Building Bazley's bound for ¹Σg⁺, ³Σu⁺ and ¹Σu⁺ in two electrons on four charges 3/2 (line with spacings R, 3R/2 and R, R = 1.5 bohr)

Two electrons move in the continuum around fixed point charges: X(1), X(2), X(3) and X(4) lie on a line in that order, with spacings R, 3R/2 and R, where R = 1.5. In atomic units Ĥ = h₁ + h₂ + 1/r₁₂, with h = −∇²/2 − (3/2)/r_X(1) − (3/2)/r_X(2) − (3/2)/r_X(3) − (3/2)/r_X(4). Energies omit the Coulomb energy among the centres, 2·(9/4)/1.5 + (9/4)/2.25 + 2·(9/4)/3.75 + (9/4)/5.25 ≈ 5.629. The point group is D∞h, of whose rotations about the z axis only multiples of 45° are used to sort the states. In each of the sectors ¹Σg⁺ (totally symmetric), ³Σu⁺ (transforming like z) and ¹Σu⁺, the levels are E₀ ≤ E₁ ≤ …, with each multiplet counted once. Which configurations carry the lower bound on E₀?

Bounds are rounded outwards (lower ones down, upper ones up). Gaps and percentages come from the printed numbers.

The states of h below −0.84 are counted by the eigenvalues above 1 of its Birman–Schwinger kernel. Expanding that in 1540 Sturmians, with a bound on the rest, shows that eigenvalue number 27 is at most 0.988, so there are only 26: 6×σg + 4×σu + 3×πu + 2×πg + δg + δu + φu. Gaussian orbitals |i⟩ approximate those, and πg + σg more allow for correlation. Bounds on their residuals prove h ≥ Σ eᵢ|i⟩⟨i| − 0.84(1 − P), where P projects on all 29. These are the main ones used below, with their radius about the centre of charge, their mean inverse distance from each kind of centre (which shows where they sit) and their e:

orbital | √⟨r²⟩ | ⟨1/r_X(1)⟩ | ⟨1/r_X(2)⟩ | e
1σg | 1.72 | 0.55 | 0.94 | −3.3326
1σu | 2.01 | 0.66 | 0.87 | −3.1764
2σg | 2.42 | 0.79 | 0.59 | −2.5203
2σu | 2.50 | 0.76 | 0.73 | −2.2469
1πu | 2.2 | 0.37 | 0.52 | −1.8794
1πg | 2.7 | 0.41 | 0.46 | −1.6175
3σg | 2.8 | 0.33 | 0.51 | −1.5823
3σu | 3.5 | 0.38 | 0.35 | −1.3138
4σg | 3.3 | 0.41 | 0.47 | −1.2567

Without repulsion a configuration has its bare energy, the sum of its e. A state with an electron outside P is only known to lie above −3.3326 − 0.84 = −4.1726, a ceiling on every bound from these orbitals. Bazley's projection restores part of the repulsion: by Cauchy–Schwarz, 1/r₁₂ is at least the operator that is (Q r₁₂ Q)⁻¹ on a set Q of configurations and 0 elsewhere, so that replacement lowers every level. A bound is set either by an eigenvalue of the matrix inside Q or by something left outside. Q starts from the lowest configuration. Each later step adds the lowest one outside if that holds the bound down, and otherwise the one that gains most at that step. The first few give a certificate: with their bare energies D on a diagonal and a rounded matrix M ≥ Q r₁₂ Q, completing squares in D + M⁻¹ − x leaves as many negative ones as there are eigenvalues below x. That is done with the exact M⁻¹ and shown rounded, without terms under 0.0005, and rounding M and x can leave it a little below the table's row for the same configurations. The conclusions use each table's last row, and not these short certificates.

¹Σg⁺ has 7·8/2 (σg⊗σg) + 4·5/2 (σu⊗σu) + 3·4/2 (πu⊗πu) + 3·4/2 (πg⊗πg) + 1·2/2 (δg⊗δg) + 1·2/2 (δu⊗δu) + 1·2/2 (φu⊗φu) = 53 configurations. From above, 256 correlated Gaussians give −6.2004, which leaves 0.4648 to recover from bare (1σg)².

added to Q | its bare energy | bound set by | E₀ ≥ | recovered
(1σg)² | −3.3326 − 3.3326 = −6.6652 | (1σu)² | −6.3528 | 67.2%
(1σu)² | −3.1764 − 3.1764 = −6.3528 | Q's matrix | −6.2297 | 93.7%
1σg 2σg | −3.3326 − 2.5203 = −5.8529 | Q's matrix | −6.2176 | 96.3%
1σg 3σg | −3.3326 − 1.5823 = −4.9149 | Q's matrix | −6.2156 | 96.7%
(1πu)² | −1.8794 − 1.8794 = −3.7588 | Q's matrix | −6.2146 | 96.9%
(2σg)² | −2.5203 − 2.5203 = −5.0406 | Q's matrix | −6.2141 | 97.1%
1σg 4σg | −3.3326 − 1.2567 = −4.5893 | Q's matrix | −6.2137 | 97.1%
all 53 |  | Q's matrix | −6.2117 | 97.6%

For the first three, with x = −6.22:

rows of M | rows of M⁻¹, to four decimals | diagonal of D + M⁻¹ − x
2.16  −0.90  0.53 | 0.5544  0.1815  −0.0643 | 0.1092
−0.90  2.49  −0.73 | 0.1815  0.4985  0.1066 | 0.3657
0.53  −0.73  2.51 | −0.0643  0.1066  0.4430 | 0.8101

The quadratic form is about 0.810(v₃ − 0.079v₁ + 0.132v₂)² + 0.352(v₂ + 0.540v₁)² + 0.0014v₁². Outside Q nothing is below 1σu 2σu at −5.4233, so E₀ ≥ −6.22, against the table's −6.2176.

³Σu⁺ has 7·4 (σg⊗σu) + 3·3 (πu⊗πg) + 1·1 (δg⊗δu) = 38 configurations. From above, 256 correlated Gaussians give −6.1723, which leaves 0.3367 to recover from bare 1σg 1σu.

added to Q | its bare energy | bound set by | E₀ ≥ | recovered
1σg 1σu | −3.3326 − 3.1764 = −6.5090 | Q's matrix | −6.1995 | 91.9%
1σu 2σg | −3.1764 − 2.5203 = −5.6967 | Q's matrix | −6.1864 | 95.8%
1σg 2σu | −3.3326 − 2.2469 = −5.5795 | Q's matrix | −6.1830 | 96.8%
1σu 4σg | −3.1764 − 1.2567 = −4.4331 | Q's matrix | −6.1820 | 97.1%
2σg 2σu | −2.5203 − 2.2469 = −4.7672 | Q's matrix | −6.1811 | 97.4%
1πu 1πg | −1.8794 − 1.6175 = −3.4969 | Q's matrix | −6.1808 | 97.5%
2σu 4σg | −2.2469 − 1.2567 = −3.5036 | Q's matrix | −6.1805 | 97.6%
all 38 |  | Q's matrix | −6.1794 | 97.9%

For the first three, with x = −6.185:

rows of M | rows of M⁻¹, to four decimals | diagonal of D + M⁻¹ − x
3.24  −0.82  0.51 | 0.3342  0.0770  −0.0383 | 0.0102
−0.82  3.14  −0.84 | 0.0770  0.3644  0.0967 | 0.8527
0.51  −0.84  2.76 | −0.0383  0.0967  0.3988 | 1.0043

The quadratic form is about 1.004(v₃ − 0.038v₁ + 0.096v₂)² + 0.843(v₂ + 0.096v₁)² + 0.0010v₁². Outside Q nothing is below 2σg 2σu at −4.7672, so E₀ ≥ −6.185, against the table's −6.1830.

¹Σu⁺ has 7·4 (σg⊗σu) + 3·3 (πu⊗πg) + 1·1 (δg⊗δu) = 38 configurations. From above, 256 correlated Gaussians give −5.7019, which leaves 0.8071 to recover from bare 1σg 1σu.

added to Q | its bare energy | bound set by | E₀ ≥ | recovered
1σg 1σu | −3.3326 − 3.1764 = −6.5090 | Q's matrix | −5.8120 | 86.4%
2σg 2σu | −2.5203 − 2.2469 = −4.7672 | Q's matrix | −5.8012 | 87.7%
1σg 2σu | −3.3326 − 2.2469 = −5.5795 | Q's matrix | −5.7904 | 89.0%
1σu 3σg | −3.1764 − 1.5823 = −4.7587 | Q's matrix | −5.7821 | 90.1%
1πu 1πg | −1.8794 − 1.6175 = −3.4969 | Q's matrix | −5.7775 | 90.6%
1σg 3σu | −3.3326 − 1.3138 = −4.6464 | Q's matrix | −5.7738 | 91.1%
1σu 4σg | −3.1764 − 1.2567 = −4.4331 | Q's matrix | −5.7722 | 91.3%
all 38 |  | Q's matrix | −5.7567 | 93.2%

For the first three, with x = −5.792:

rows of M | rows of M⁻¹, to four decimals | diagonal of D + M⁻¹ − x
1.436  −0.248  −0.386 | 0.7455  0.1062  0.1147 | 0.0285
−0.248  1.848  −0.099 | 0.1062  0.5574  0.0370 | 1.5822
−0.386  −0.099  2.601 | 0.1147  0.0370  0.4029 | 0.6154

The quadratic form is about 1.582(v₂ + 0.067v₁ + 0.023v₃)² + 0.615(v₃ + 0.183v₁)² + 0.0009v₁². Outside Q nothing is below 1σu 2σg at −5.6967, so E₀ ≥ −5.792, against the table's −5.7904.

Taking out of the full Q every configuration with an orbital of one symmetry lowers the bounds by:

orbitals | ¹Σg⁺ | ³Σu⁺ | ¹Σu⁺
σg | 0.4535 (to bare (1σg)²) | 0.3296 (to bare 1σg 1σu) | 0.7523 (to bare 1σg 1σu)
σu | 0.1411 (to bare (1σu)²) | 0.3296 (to bare 1σg 1σu) | 0.7523 (to bare 1σg 1σu)
πu | 0.0016 | 0.0006 | 0.0091
πg | 0.0002 | 0.0006 | 0.0091
δg | under 0.0001 | under 0.0001 | under 0.0001
δu | under 0.0001 | under 0.0001 | under 0.0001
φu | under 0.0001 | unused | unused

The full bounds took 21 s. In the vector that attains each (uncertified), the slack comes from the projected repulsion and from replacing h by e. Those two parts reach from the unrounded bound up to that vector's own true energy, and so need not add up to the gap to the Gaussians' upper bound. That gap is also given relative to the ionization energy (the ion's ground energy, from a separate trial function, less this level's upper bound: −3.330 + 6.200 = 2.870 for ¹Σg⁺, −3.330 + 6.172 = 2.842 for ³Σu⁺, −3.330 + 5.701 = 2.371 for ¹Σu⁺).

sector | leading weights | true − projected repulsion | ⟨h₁ + h₂⟩ − bare | gap
¹Σg⁺ | (1σg)² 0.736, (1σu)² 0.244, 1σg 2σg 0.019 | 0.3692 − 0.3602 = 0.0090 | 0.0048 | 0.0113 (0.39%)
³Σu⁺ | 1σg 1σu 0.985, 1σu 2σg 0.011, 1σg 2σu 0.0027 | 0.3195 − 0.3171 = 0.0024 | 0.0051 | 0.0071 (0.25%)
¹Σu⁺ | 1σg 1σu 0.924, 1σg 2σu 0.046, 1σu 2σg 0.018 | 0.7474 − 0.6748 = 0.0726 | 0.0050 | 0.0548 (2.3%)